Onsager's lower bound for Dy⁵⁺

The dysprosium ion Dy⁵⁺ has 61 electrons and a fixed nucleus, with H = Σᵢ(−½∇ᵢ² − 66/rᵢ) + W (continuum, nonrelativistic, atomic units), where W sums 1/rᵢⱼ over 1830 pairs. Bound its lowest energy E by replacing W with a one-electron potential.

Bounds are rounded outwards (lower ones down, upper ones up). Gaps and percentages come from the printed numbers.

The Hartree–Fock determinant [Xe] 4f⁷ ⁸S° gives E ≤ −11636. Its repulsion, 4211, is a spherical Hartree energy of 4458 less X = 247 for exchange and self-interaction. Dropping W leaves hydrogenic shells with 2, 8, 18, 32 and 1 electrons, so E ≥ −66²(2/2 + 8/8 + 18/18 + 32/32 + 1/50) ≥ −17512.

Smear each electron into a unit cloud ∝ exp(−|x − xᵢ|²/s²). By Newton's theorem two clouds repel by at most 1/rᵢⱼ, and the 61 clouds minus any screening charge σ have positive Coulomb energy, a square that we drop. If σ is a sum of Gaussians with charges q and radii a,

W ≥ Σᵢu(rᵢ) − D,  u(r) = Σq erf(r/√(a² + s²))/r − 1/(√(2π)s),  D = ΣΣqq′/√(π(a² + a′²)).

The electrons are now independent, so E is at least the sum of the 61 lowest levels of −½∇² − 66/r + u, less D. One Gaussian, with q = 46.6, a = 0.23 and s = 0.069, makes u = 46.6 erf(r/√0.057661)/r − 1/(0.069√(2π)) and D = 46.6²/(0.23√(2π)) ≤ 3766.64. Sturm counts bound the levels from below, per electron: 1s² −1965.68, 2s² −342.81, 2p⁶ −339.65, 3s² −78.25, 3p⁶ −73.45, 3d¹⁰ −62.69, 4s² −30.55, 4p⁶ −28.34, 4d¹⁰ −23.89, 5s² −18.98, 5p⁶ −18.05, 4f⁷ −17.89, so E ≥ −8620.51 − 3766.64 ≥ −12388.

Mean radii run from 0.023 to 1.4, so let each electron take, at each r, the allowed s that makes u largest. Each row refits the parameters (the first four rows start from the later ones), and its gap is measured from −11636.

Gaussians in σ | total charge | allowed widths | E ≥ | gap | gap/X | seconds
1 | 46.6 | 0.069 | −12388 | 752 | 3.04 | 0.7
4 | 61.1 | 0.057 | −12131 | 495 | 2.00 | 1
5 | 61 | 0.035, 0.12 | −11962 | 326 | 1.32 | 1
5 | 61.02 | 0.027, 0.063, 0.17 | −11915 | 279 | 1.13 | 1
1 | 45.8 | all | −12232 | 596 | 2.41 | 0.5
2 | 56.6 | all | −11913 | 277 | 1.12 | 0.6
3 | 59.1 | all | −11878 | 242 | 0.980 | 2
4 | 59.7 | all | −11874 | 238 | 0.964 | 3
5 | 60.9 | all | −11873 | 237 | 0.960 | 4

Of the first row's gap, more Gaussians alone remove 34%, free widths alone 21%, and both 68%.

With the single width 0.057, (q, a) = (6.1, 0.07), (16.9, 0.16), (24.2, 0.45), (13.9, 1.1) gives D ≤ 4156.20 and, per electron, the lower bounds 1s² −1925.02, 2s² −320.71, 2p⁶ −312.97, 3s² −76.23, 3p⁶ −70.66, 3d¹⁰ −57.98, 4s² −21.84, 4p⁶ −19.48, 4d¹⁰ −14.78, 5s² −10.27, 5p⁶ −9.57, 4f⁷ −8.93, so E ≥ −7974.33 − 4156.20 ≥ −12131.

The last row's (q, a) = (1.8, 0.022), (6.2, 0.067), (15.8, 0.17), (27.4, 0.48), (9.7, 1.1) gives D ≤ 4457.68 (the unrounded sum of self-energies near 58.8, 229, 586, 624, 34.1 and cross terms near 179, 187, 116, 17.9, 605, 396, 61.6, 959, 155, 250). At a few radii, with one term for each Gaussian and the smeared electron's self-energy last, adding the terms as rounded:

r | best s | u(r) | screened charge 66 − ru
0.01 | 0.015 | 73 + 101 + 104 + 64 + 10 − 27 = 325 | 62.8
0.03 | 0.020 | 51 + 94 + 103 + 64 + 10 − 20 = 302 | 56.9
0.1 | 0.041 | 18.0 + 57.5 + 91.8 + 63.3 + 9.9 − 9.7 = 230.8 | 42.9
0.3 | 0.098 | 6.0 + 20.7 + 51.1 + 56.0 + 9.7 − 4.1 = 139.4 | 24.2
1 | 0.32 | 1.80 + 6.20 + 15.80 + 27.01 + 7.59 − 1.25 = 57.15 | 8.9
3 | 1.2 | 0.60 + 2.07 + 5.26 + 9.12 + 3.20 − 0.33 = 19.92 | 6.2

Its lowest levels, beside those of the bare nucleus:

subshell | electrons | −66²/2n² | level ≥ | running sum
1s | 2 | −2178 | −1866.97 | −3733.94
2s | 2 | −545 | −304.69 | −4343.32
2p | 6 | −545 | −291.81 | −6094.18
3s | 2 | −242 | −70.51 | −6235.20
3p | 6 | −242 | −64.49 | −6622.14
3d | 10 | −242 | −52.96 | −7151.74
4s | 2 | −136 | −16.22 | −7184.18
4p | 6 | −136 | −13.77 | −7266.80
4d | 10 | −136 | −9.27 | −7359.50
5s | 2 | −87.1 | −4.29 | −7368.08
4f | 13 | −136 | −3.56 | −7414.36

So E ≥ −7414.36 − 4457.68 ≥ −11873, and the gap of 237 is 2.0% of the upper bound's size and 5.6% of the repulsion. Compared with the determinant, the lowest filling has 6 more in 4f, with 6 fewer in 5p. Deleting each Gaussian in turn, without refitting, costs 68, 361, 992, 881 and 47.

Evaluating each step in the determinant splits the gap (uncertified):

source | first row | last row
smearing | 296 | 101
square: clouds about their mean | 200 | 131
square: that mean minus σ | 211 | 2
the rest: orbital relaxation, mesh and rounding | 45 | 3

The hole energy, u minus the potential of σ, stands in for exchange. Per electron:

orbital | ⟨r⟩ | s there | exchange | hole energy | ratio
1s | 0.023 | 0.018 | −23.0 | −35.4 | 1.5
2s | 0.098 | 0.041 | −9.32 | −16.3 | 1.7
2p | 0.083 | 0.036 | −9.23 | −18.0 | 2.0
3s | 0.25 | 0.083 | −4.53 | −8.23 | 1.8
3p | 0.24 | 0.080 | −4.38 | −8.61 | 2.0
3d | 0.21 | 0.072 | −4.18 | −9.04 | 2.2
4s | 0.56 | 0.17 | −2.25 | −4.13 | 1.8
4p | 0.57 | 0.17 | −2.09 | −4.10 | 2.0
4d | 0.60 | 0.18 | −1.76 | −3.89 | 2.2
4f | 0.69 | 0.21 | −1.45 | −3.31 | 2.3
5s | 1.3 | 0.45 | −0.746 | −1.57 | 2.1
5p | 1.4 | 0.50 | −0.602 | −1.43 | 2.4

Summed over the determinant's electrons, hole energies overshoot exchange by 25, 67, 81, 50 and 6.6 in shells n = 1, 2, 3, 4 and 5. The gap is 70 times the 5p orbital's binding energy, 3.37, far too coarse for ionization energies.